Certified correlations of the spin-(3/2, ½, ½, ½, ½) Heisenberg chain of corner-sharing hexagons

Each cell n ∈ ℤ has spins aₙ, bₙ, cₙ, dₙ and fₙ of lengths 3/2, ½, ½, ½ and ½ (ħ = 1), and

H = Σₙ [aₙ·bₙ + aₙ·cₙ + dₙ·aₙ₊₁ + fₙ·aₙ₊₁ + 2 (bₙ·dₙ + cₙ·fₙ)].

Bound the mean of O = cₙ·dₙ, averaged over n, in every ground state, and then other correlations.

Bounds, including those on probabilities, are rounded outwards (lower ones down, upper ones up). Widths and probabilities come from the printed bounds.

The spectrum of O runs from −0.75 to 0.25. A matrix-product state of bond dimension χ = 48 has energy at most U = −5.5811 per cell. A ground state of H is a trial state for H + tΣₙO, so if that operator's energy is at least L(t), then t⟨O⟩ ≥ L(t) − U.

For t = 2, that operator is the sum of the translates of

K = a₁·b₁ + a₁·c₁ + d₁·a₂ + f₁·a₂ + 2 b₁·d₁ + 2 c₁·f₁ + 2 c₁·d₁.

The lowest sectors of K begin at −6.4623 for total spin 0, −6.223 for 1 and −5.577 for 2. So ⟨O⟩ ≥ (−6.463 + 5.5811)/2 ≥ −0.441.

For t = −2, take

K = a₁·b₁ + a₁·c₁ + d₁·a₂ + f₁·a₂ + 2 b₁·d₁ + 2 c₁·f₁ − 2 c₁·d₁.

The lowest sectors of K begin at −5.7233 for total spin 0, −5.519 for 1 and −4.757 for 2. So ⟨O⟩ ≤ (−5.724 + 5.5811)/(−2) ≤ 0.072.

Averaged over translations, any state's density matrix on the consecutive sites b₁, c₁, d₁, f₁, a₂, b₂, c₂, d₂, f₂ (written b₁…f₂) has equal marginals on its first and last four spins. Minimizing the energy over all such matrices, at round values of t picked with hindsight from the optimization below, gives:

t | L(t) | ⟨O⟩
−5 | −5.636 | ≤ 0.011
−2 | −5.513 | ≤ −0.034
−1 | −5.586 | ≤ 0.005
1 | −5.971 | ≥ −0.390
2 | −6.293 | ≥ −0.356
5 | −7.690 | ≥ −0.422

With t optimized for each side, and shown rounded, the interval closes as follows. Each row rests on separate certificates, which are not printed. Widths are fractions of the operator's spectral range.

best cluster tried of each length, by L(0) | L(0) | best t (lower, upper) | ⟨O⟩ | width | time
a₁…a₂ | −5.934 | 2.996, −3.5 | −0.422 to 0.044 | 47% | 0.7 s
a₁…b₂ | −5.849 | 2.55, −2.9 | −0.388 to 0.025 | 41% | 0.3 s
a₁…c₂ | −5.736 | 1.91, −2.04 | −0.356 to −0.032 | 32% | 0.5 s
b₁…f₂ | −5.736 | 1.9, −2.06 | −0.356 to −0.034 | 32% | 0.4 s

Without any U, b₁…f₂ allows −0.75 to 0.25; with U = −3.99999 (χ = 1), −0.682 to 0.232; with U = −4.863 (χ = 2), −0.565 to 0.148; with U = −5.482 (χ = 4), −0.401 to 0.007; with U = −5.559 (χ = 8), −0.367 to −0.024.

The same method bounds other means. The last two columns, from the density matrix that gives L(0) and from the trial state, are uncertified.

operator | spectral range | proved on b₁…f₂ | width | at L(0) | trial state
aₙ·bₙ | 2 | −1.200 to −0.707 | 25% | −1.007 | −0.980
bₙ·dₙ | 1 | −0.597 to −0.222 | 38% | −0.427 | −0.415
bₙ·cₙ | 1 | 0.116 to 0.249 | 13% | 0.208 | 0.208
cₙ·dₙ | 1 | −0.356 to −0.034 | 32% | −0.192 | −0.187
fₙ·bₙ₊₁ | 1 | 0.077 to 0.25 | 17% | 0.208 | 0.193
aₙ·dₙ | 2 | 0.342 to 0.748 | 20% | 0.637 | 0.569
cₙ·bₙ₊₁ | 1 | −0.417 to 0.024 | 44% | −0.192 | −0.147
cₙ·dₙ₊₁ | 1 | −0.022 to 0.25 | 27% | 0.208 | 0.116

These averages over n have consequences. The spins aₙ and bₙ add up to 1 with mean probability 72.8 to 97.5%. The signs of ⟨cₙ·bₙ₊₁⟩ and ⟨cₙ·dₙ₊₁⟩ stay open.